The Hartree–Fock weight in NH₂CHCHCHCHCHO, from energy moments

C₅H₇NO is the planar all-trans zigzag NH₂–CH–CH–CH–CH–CH–O, numbered 1 to 7 in that order. Its chain bonds lie in the yz plane at ±30° to +y, with the even atoms towards +z, and all its angles are 120°. It has N1–C2 = 1.36, C2–C3 = 1.37, C3–C4 = 1.44, C4–C5 = 1.37, C5–C6 = 1.46, C6–O7 = 1.22, N–H = 1.01 and C–H = 1.09 Å. Ĥ is the Coulomb Hamiltonian of 8 π electrons (44 more are frozen) in 7 orbitals: π₁² π₂² π₃² π₄² of Hartree–Fock (RHF) in cc-pVDZ, and the 3 virtual π combinations closest to the STO-3G space. Its rounded integrals define a finite-basis problem, not the continuum one. Energies are in mEh, with totals counted from E(RHF) = −322.706 Eh. The Fock levels are π₁ −530 (49% on N1), π₂ −507 (46% on O7), π₃ −411 (32% on C4), π₄ −279, π₅ 169 (28% on C4), π₆ 308 (29% on C6) and π₇ 408 (27% each on C4 and C5). Percentages are uncertified weights of orbitals on atoms and, below, of vectors in excitations i → a of the RHF determinant (only the largest are listed).

ψ is the lowest of 490 ¹A′ states (in Cs), with energy E₀. Bound w = |⟨Φ|ψ⟩|², for the RHF determinant Φ, from its Lanczos coefficients a_k (diagonal) and b_k, which encode its energy moments, and a sharp floor under the second level. Bounds are rounded outwards. Widths are taken from the printed bounds; other table entries, intermediate steps and diagnostics use unrounded values.

As exceptions, (V/D)², the share of the variance and the share of the slack come from the printed numbers.

The second ¹A′ level (84% π₄ → π₅), rounded down, is β = 211. A verified Cholesky factorization of Ĥ − β plus a rank-one term proves that only ψ lies below it (this step needs the whole matrix, and is not timed below). So w is Φ's whole weight below 211. These are the heaviest excitations in ψ, each with the norm V and mean energy D of its part of ĤΦ, and the first-order weight (V/D)² (all uncertified):
excitation | coupling V | energy D | (V/D)² | weight in ψ
π₄² → π₅² | 54 | 550 | 0.0096 | 0.010
π₃ π₄ → π₅ π₇ | 46 | 1014 | 0.0021 | 0.0059
π₄ → π₅ | 0 | – | 0 | 0.0048
π₃² → π₅² | 55 | 772 | 0.0051 | 0.0047
π₂² → π₅ π₆ | 60 | 1309 | 0.0021 | 0.0046

Their V² make up 20% of the variance, b₁² = 238.51². With a₁ = 0, Cantelli's inequality gives w ≥ 211²/(211² + 238.51²) ≈ 0.439. Next, a₂ = 867.15, so the Ritz values are 433.575 ∓ √(433.575² + 238.51²) = −61.27 and 928.42. As E₀ is below the first, averaging (Ĥ − 928.42)² in Φ gives w ≤ (238.51² + 928.42²)/989.69² ≈ 0.939 (Gauss). For the other side, the pivots of the Lanczos matrix minus β start from d₁ = −211, with d₂ = 867.15 − 211 + 238.51²/211 = 925.8. Closing the chain with a* = β + b₂²/d₂ = 211 + 372.79²/925.8 = 361.1 makes β an eigenvalue, with the levels −88.1, 211 and 1105.4 (Gauss–Radau) and the lowest eigenvector (1, −0.3693, 0.3065). No spectrum with these moments has less weight below β (Chebyshev–Markov–Stieltjes), so w ≥ 1/(1 + 0.3693² + 0.3065²) ≈ 0.812.

Repeating this for 9 steps (2 ms to find a_k and b_k), the lowest levels also enclose E₀ (Lehmann, Ritz). The last column uses the uncertified w = 0.90272:
k | a_k | b_k | d_k | a* | E₀ ≥ | E₀ ≤ | w ≥ | w ≤ | width/(1 − w)
1 | 0 | 239 | −211 | −59 | −269.7 | 0 | 0.439 | 1 | 5.8
2 | 867 | 373 | 926 | 361 | −88.1 | −61.2 | 0.812 | 0.939 | 1.3
3 | 1328 | 651 | 967 | 650 | −73.9 | −68.0 | 0.883 | 0.920 | 0.38
4 | 1494 | 788 | 845 | 946 | −71.7 | −69.9 | 0.897 | 0.912 | 0.15
5 | 1716 | 885 | 771 | 1227 | −71.26 | −70.62 | 0.9009 | 0.9071 | 0.064
6 | 2111 | 989 | 884 | 1317 | −71.13 | −70.90 | 0.9021 | 0.9048 | 0.028
7 | 1983 | 902 | 666 | 1433 | −71.096 | −71.022 | 0.90249 | 0.90345 | 0.0099
8 | 2298 | 1046 | 865 | 1476 | −71.086 | −71.060 | 0.90262 | 0.90298 | 0.0037
9 | 2350 | 948 | 874 | 1239 | −71.0810 | −71.0732 | 0.90267 | 0.90281 | 0.0014

At k = 3, 53% of the slack is in the lower bound, whose spectrum puts 0.058 at 211. The true second level has 0.013, and the heaviest excited levels have 0.013 at 211 (84% π₄ → π₅), 0.0071 at 870 (10% π₂² → π₅ π₆) and 0.0074 at 876 (6.2% π₂² → π₅ π₆), uncertified. Lowering β to 70 or −15 would leave w ≥ 0.809 or 0.506. Knowing E₀ = −71.08 would give Eckart's w ≥ 211/282.08 ≈ 0.748, and Gordon's w ≤ 1/(1 + (71.08/238.51)²) ≈ 0.919, and then [0.888, 0.909] at k = 2, [0.9001, 0.9048] at k = 3 and [0.9020, 0.9034] at k = 4.

Varying C5–C6, with new orbitals each time:
C5–C6 | b₁ | a₂ | b₂ | β | w ≥ (Cantelli) | w at k = 2 | w later | heaviest excitation
1.30 Å | 234 | 898 | 387 | 197 | 0.414 | [0.806, 0.944] | [0.9023, 0.9059] at k = 6 | 1.3% π₄² → π₅²
1.46 Å | 239 | 867 | 373 | 211 | 0.439 | [0.812, 0.939] | [0.9021, 0.9048] at k = 6 | 1.0% π₄² → π₅²
1.60 Å | 241 | 849 | 366 | 221 | 0.455 | [0.815, 0.935] | [0.9000, 0.9051] at k = 5 | 0.90% π₄² → π₅²
1.80 Å | 244 | 835 | 361 | 234 | 0.478 | [0.819, 0.932] | [0.8988, 0.9029] at k = 5 | 1.1% π₂² → π₅ π₆